Weighted clusters for the spin-1/2 ring-exchange model on the plaquette square lattice, J = (1, 0.4), K = −0.2

Spins 1/2 sit on the infinite plaquette square lattice. Its 2D cell has four sites (A1 to A4), and A2(0,−1) is A2 shifted by (0,−1) cells. Each cell's eight bonds form two symmetry classes:
class 1, J₁ = 1: A1–A2, A1–A4, A2–A3, A3–A4 (making squares)
class 2, J₂ = 0.4: A1–A2(0,−1), A1–A4(−1,0), A2–A3(−1,0), A3–A4(0,1) (making squares)
H = Σ J Sᵢ·Sⱼ + K Σ R counts each bond once, with K = −0.2 and ħ = 1. Each cell has a term R on the ring A1–A2(0,−1)–A3(−1,−1)–A4(−1,0). It is the cyclic permutation of the four spins plus its inverse. Bound the ground-state energy per site, e.

Bounds are rounded outwards (lower ones down, upper ones up). Unless stated otherwise, gaps and percentages come from the printed numbers.

Let c₁, c₂ be the means of ⟨S·S⟩ over each class and r that of ⟨R⟩ over the rings. Then e = c₁ + 0.4 c₂ − 0.05 r. One bond has S·S = −3/4, 1/4 at total spin 0, 1, with levels −0.75, 0.25 in class 1; −0.3, 0.1 in class 2. R lies between −2 and 2. Term by term, e ≥ −0.75 − 0.3 − (1/4) × 0.4 = −1.1500.

Any state bounds e from above. These repeat a unit along the given cell vectors, perhaps with commuting or disjoint gates on top, so that interval arithmetic can evaluate them on the infinite lattice.
optimized unit | repeated by | e ≤
four unentangled spins | (1,0) (0,1) | −0.35 + 10⁻⁶
one 16-site cluster | (2,0) (0,2) | −0.5175
one 16-site cluster joined by three 4-site gates | (2,0) (0,2) | −0.5181

For Anderson's cluster bound, spread one cell's total couplings, 4 for c₁, 1.6 for c₂ and −0.2 for r, over the matching terms in a cluster, to make an operator W. Averaged over its symmetry copies, ⟨W⟩ = 4e in the ground state, so e ≥ λ/4 for its lowest eigenvalue λ. The weights can be tuned, and other terms added with weights that cancel over equivalent places, since neither changes that average. These are six of 45 clusters tried with tuned weights, each the best trade-off of bound and simplicity in its size range, except IV, picked as a weaker contrast:
I, A1 with its four neighbours and two further sites: A1, A2(0,−1), A4(−1,0), A3(−1,−1), A2, A4, A3
II, A1 with its four neighbours and four further sites: A1, A2(0,−1), A4(−1,0), A3(−1,−1), A2, A4, A3, A2(1,0), A4(0,1)
III, A1 with its four neighbours and six further sites: A1, A2(0,−1), A4(−1,0), A3(−1,−1), A2, A4, A3, A3(−1,0), A3(0,−1), A1(−1,0), A1(0,−1)
IV, a class-2 square with its eight neighbours: A1, A2(0,−1), A3(−1,−1), A4(−1,0), A2, A4, A1(−1,0), A1(0,−1), A3(−1,0), A3(0,−1), A2(−1,−1), A4(−1,−1)
V, a square with its eight neighbours and one further site: A1, A2, A3(−1,0), A4(−1,0), A1(−1,0), A2(−1,0), A1(0,1), A4(−1,1), A2(0,−1), A3(−1,−1), A3, A4, A1(−1,1)
VI, a square with its eight neighbours and four further sites: A1, A2, A3(−1,0), A4(−1,0), A1(0,1), A2(0,−1), A3(−1,−1), A4(−1,1), A3, A4, A1(−1,0), A2(−1,0), A3(0,−1), A4(0,1), A1(−1,1), A2(−1,−1)

The table has certified lower bounds on e, with the number of free weights in brackets. The gap is from a row's best bound to the best trial state's energy, relative to 0.5056, that state's depth below the infinite-temperature energy −0.0125.
cluster | sites | bonds by class | equal weights | tuned weights | added pair terms | added four-site terms | gap | seconds
I | 7 | 4+4 | −0.6479 | −0.5728 (2) | −0.5612 (4) | none free | 8.5% | <0.1
II | 9 | 4+6 | −0.6105 | −0.5687 (3) | −0.5512 (9) | −0.5505 (57) | 6.4% | 0.5
III | 11 | 8+6 | −0.5676 | −0.5558 (5) | −0.5479 (18) | not run | 5.9% | 0.4
IV | 12 | 8+8 | −0.5928 | −0.5609 (1) | none free | none free | 8.5% | 0.4
V | 13 | 9+9 | −0.5969 | −0.5493 (17) | −0.5443 (61) | not run | 5.2% | 15
VI | 16 | 12+12 | −0.6180 | −0.5474 (6) | −0.5434 (17) | not run | 5.0% | 25
On VI, tuned weights close 71% of the gap from −0.6180 and added pair terms 4.0%. The 11 sites of III beat the 12 of IV by 0.013.

Number the sites of VI from 1 to 16. Each row's terms share its weight evenly.
for | terms | equal weight | mean in a ground state of that W | tuned weight
c₁ | 1–2, 3–4 | 2/3 | −0.448 | 1.73
c₁ | 1–10, 2–9, 3–12, 4–11 | 4/3 | −0.480 | 1.98
c₁ | 5–14, 6–13, 7–16, 8–15 | 4/3 | −0.698 | 0.04
c₁ | 9–10, 11–12 | 2/3 | −0.472 | 0.25
c₂ | 1–4, 2–3 | 4/15 | −0.099 | 0.86
c₂ | 1–6, 2–5, 3–8, 4–7 | 8/15 | −0.141 | 0.64
c₂ | 5–8, 6–7 | 4/15 | −0.089 | −0.04
c₂ | 9–14, 10–13, 11–16, 12–15 | 8/15 | −0.149 | 0.14
r | 1–6–7–4, 5–2–3–8 | −0.2 | 0.416 | −0.2
Equal weights let c₁ be −0.698 on 5–14 but −0.448 on the equivalent 1–2. Tuning gives these two terms the weights 0.010 and 0.87, and both means become −0.443 in a mixture of the tuned W's lowest states. For total Sᶻ = 0, 1, 2, 3, 4, W's lowest levels are −2.1893, −2.1825, −2.1710, −2.1404, −2.1250, and no other sector goes below the least of them. With these rounded weights, interval Cholesky factorization proves W ≥ −2.1894, so e ≥ −0.5474.

That optimum still tells apart operators that the lattice makes equivalent. Added terms equalize the sets (a), (b) and (c) in turn, each the best of up to four tried, using six of the eleven further free weights.
set | added terms | mean just before its turn | weight
(a) | S·S on 1–3, 2–4 | 0.142 | −0.006
(a) | S·S on 1–13, 2–14, 3–15, 4–16 | 0.133 | −0.346
(a) | S·S on 5–9, 6–10, 7–11, 8–12 | 0.177 | 0.352
(b) | S·S on 1–5, 2–6, 3–7, 4–8 | 0.132 | −0.326
(b) | S·S on 1–11, 2–12, 3–9, 4–10 | 0.135 | −0.023
(b) | S·S on 5–15, 6–16, 7–13, 8–14 | 0.164 | 0
(b) | S·S on 9–13, 10–14, 11–15, 12–16 | 0.149 | 0.349
(c) | S·S on 9–12, 10–11 | −0.167 | 0.014
(c) | S·S on 13–16, 14–15 | −0.284 | −0.014
The nine earlier weights are now 1.859, 1.975, 0.025, 0.141, 0.791, 0.619, −0.014, 0.204, −0.2. With this rounding, W ≥ −2.1757, so e ≥ −0.5440, a gain of 0.0034. With unrounded weights, the three steps bring 66%, 26% and 8% of the gain. The table's −0.5434 comes from a separate certificate, with all 17 free weights tuned to seven decimals.

The best lower bound is the table's entry for VI with added pair terms, whose certificate isn't printed. So −0.5434 ≤ e ≤ −0.5181, which is 0.1681 to 0.1934 below the unentangled state's −0.35. Diagonalizing 20 sites with periods (2,−1) (1,2) gives an uncertified −0.5343.
uncertified mean | optimum of cluster VI | best trial state | difference × coefficient in e
c₁ | −0.4488 | −0.4797 | −0.0309
c₂ | −0.1855 | −0.0725 | 0.0452
r | 0.4079 | 0.1891 | 0.0109
The last column adds up to 0.0252, which differs from cluster VI's gap of 0.0253 owing to rounding.

Retuning cluster V, without added terms, at other values of K gives these bounds, beside its uncertified means:
K | e ≥ | c₁ | c₂ | r
−0.8 | −0.7079 | −0.36 | −0.08 | 1.57
−0.6 | −0.6359 | −0.38 | −0.15 | 1.28
−0.4 | −0.5822 | −0.41 | −0.21 | 0.86
0 | −0.5382 | −0.46 | −0.20 | −0.01
0.2 | −0.5505 | −0.45 | −0.19 | −0.47
0.6 | −0.6373 | −0.37 | −0.22 | −1.24
Used as a trial state at another K, the original ground state has energy e + (0.25 r)(K + 0.2), which can't be below that row's bound. Since e ≤ −0.5181, K = 0.2 gives r ≥ (−0.5505 + 0.5181)/0.1 ≥ −0.324 and K = −0.6 gives r ≤ (−0.6359 + 0.5181)/(−0.1) ≤ 1.178.